Hydrogen in a hard sphere with an electric field and a magnetic field

In atomic units and without spin, H = ½(p + A)² − 1/r + 0.3z, with A = 0.1(−y, x, 0), in the continuum ball r < 4, with ψ = 0 at its wall. Enclose E, the lowest level with L_z = 0. Levels are counted within that sector.

Bounds are rounded outwards (lower ones and floors down, upper ones up). Gaps come from the printed numbers.

Split off U = 0.3z + 0.005(x² + y²), which is at least −1.2 in the ball. The rest, including 0.1L_z, separates, and local energies bound its first levels:
level | orbital | at least | with U = −1.2
1 | 1s | −0.4833 | −1.6833
2 | 2p | 0.1435 | −1.0565
3 | 2s | 0.4202 | −0.7798
4 | 3d | 0.6213 | −0.5787
5 | 4f | 1.1430 | −0.0570
6 | 3p | 1.2615 | 0.0615

Try f = (4 − r)Y(0, 0), where Y(ℓ, m) are normalized spherical harmonics with Condon–Shortley signs.
  zY(0, 0) = r[(√3/3)Y(1, 0)], and ⟨r⟩ = 2.
  (x² + y²)Y(0, 0) = r²[(2/3)Y(0, 0) − (2√5/15)Y(2, 0)], and ⟨r²⟩ = 32/7.
With ⟨½p²⟩ = 5/16 and ⟨1/r⟩ = 5/8, E ≤ 0.3125 − 0.625 + 8/525 ≤ −0.2972, and the variance is 0.3193. Temple's bound E ≥ ⟨H⟩ − variance/(ρ − ⟨H⟩) needs a floor ρ under level 2 but above ⟨H⟩, and −1.0565 is too low.

To raise it, replace U by sU − 1.2(1 − s), so that every level rises with s. A floor ρ for one level then stays valid at larger s. There, each negative root of (H − ρ)v = μ(H − ρ)²v in a basis gives a floor ρ + 1/μ for one of the levels below (Lehmann). With 105 polynomials, and each s chosen beforehand from their Ritz values:
s | floor used | new floors, from level 1 | seconds, given the matrices
0.05 | 0.0615 for level 6 | −1.6232, −0.9972, −0.7183, −0.5181, 0.0039 | 0.004
0.45 | 0.0039 for level 5 | −1.1621, −0.5910, −0.2056, −0.0455 | 0.004
0.55 | −0.0455 for level 4 | −1.0527, −0.5014, −0.0810 | 0.004
1 | −0.0810 for level 3 | −0.5962, −0.1139 | 0.004
With ρ = −0.1139 as the floor for level 2, the single function f gives about −0.29726 − 0.3193/0.1834, so E ≥ −2.1. Three orthogonal functions, each normalized, do better:
function | row of H | row of H² | coefficient
(4 − r)Y(0, 0) | −0.2973, 0.3703, −0.0082 | 0.4077, 0.0504, 0.1416 | 5
r(4 − r)Y(1, 0) | 0.3703, 0.2321, 0.4000 | 0.0504, 0.5891, 0.4547 | −3
r²(4 − r)Y(2, 0) | −0.0082, 0.4000, 0.7694 | 0.1416, 0.4547, 1.5558 | 1
That mixture has ⟨H⟩ ≈ −18.1652/35 ≈ −0.5190, ⟨H²⟩ ≈ 14.226/35 ≈ 0.4065 and variance 0.137, so −0.86 ≤ E ≤ −0.51.

Lehmann's lower bound is Temple's for the best mixture. Here it and Ritz's upper bound use polynomials in r, x, y and z that vanish at the wall, and Δ ≈ 0.482 is the distance to level 2.
degree | functions | Lehmann from −0.1139 | Ritz | gap/Δ | seconds, given the matrices
1 | 1 | −2.1 | −0.2 | 3.9 | 0.003
2 | 3 | −0.90 | −0.53 | 0.77 | 0.003
3 | 6 | −0.71 | −0.58 | 0.27 | 0.003
4 | 10 | −0.608 | −0.595 | 0.027 | 0.003
5 | 15 | −0.59680 | −0.59615 | 0.0013 | 0.003
7 | 28 | −0.5961967 | −0.5961939 | 5.8e-6 | 0.004
9 | 45 | −0.5961940163 | −0.5961940097 | 1.4e-8 | 0.004
The first floor, −1.0565, is below E itself.

The best function has ⟨z⟩ ≈ −0.891 (f has 0) and ⟨x² + y²⟩ ≈ 1.67 (f has 3.05), and its largest weights are 0.80488 on Y(0, 0), 0.17500 on Y(1, 0), 0.01887 on Y(2, 0), 0.00120 on Y(3, 0) and 4.9e-5 on Y(4, 0) (uncertified).

Scaling the applied fields:
factor | steps in s | level 2's floor before | after | lower | upper
0.1 | 1 | 0.0235 | 0.1389 | −0.484262 | −0.484261
0.3 | 2 | −0.2165 | 0.1059 | −0.492329 | −0.492328
0.7 | 3 | −0.6965 | −0.0125 | −0.535330 | −0.535329
1 | 4 | −1.0565 | −0.1139 | −0.596195 | −0.596194
1.3 | 5 | −1.4165 | −0.2101 | −0.686800 | −0.686799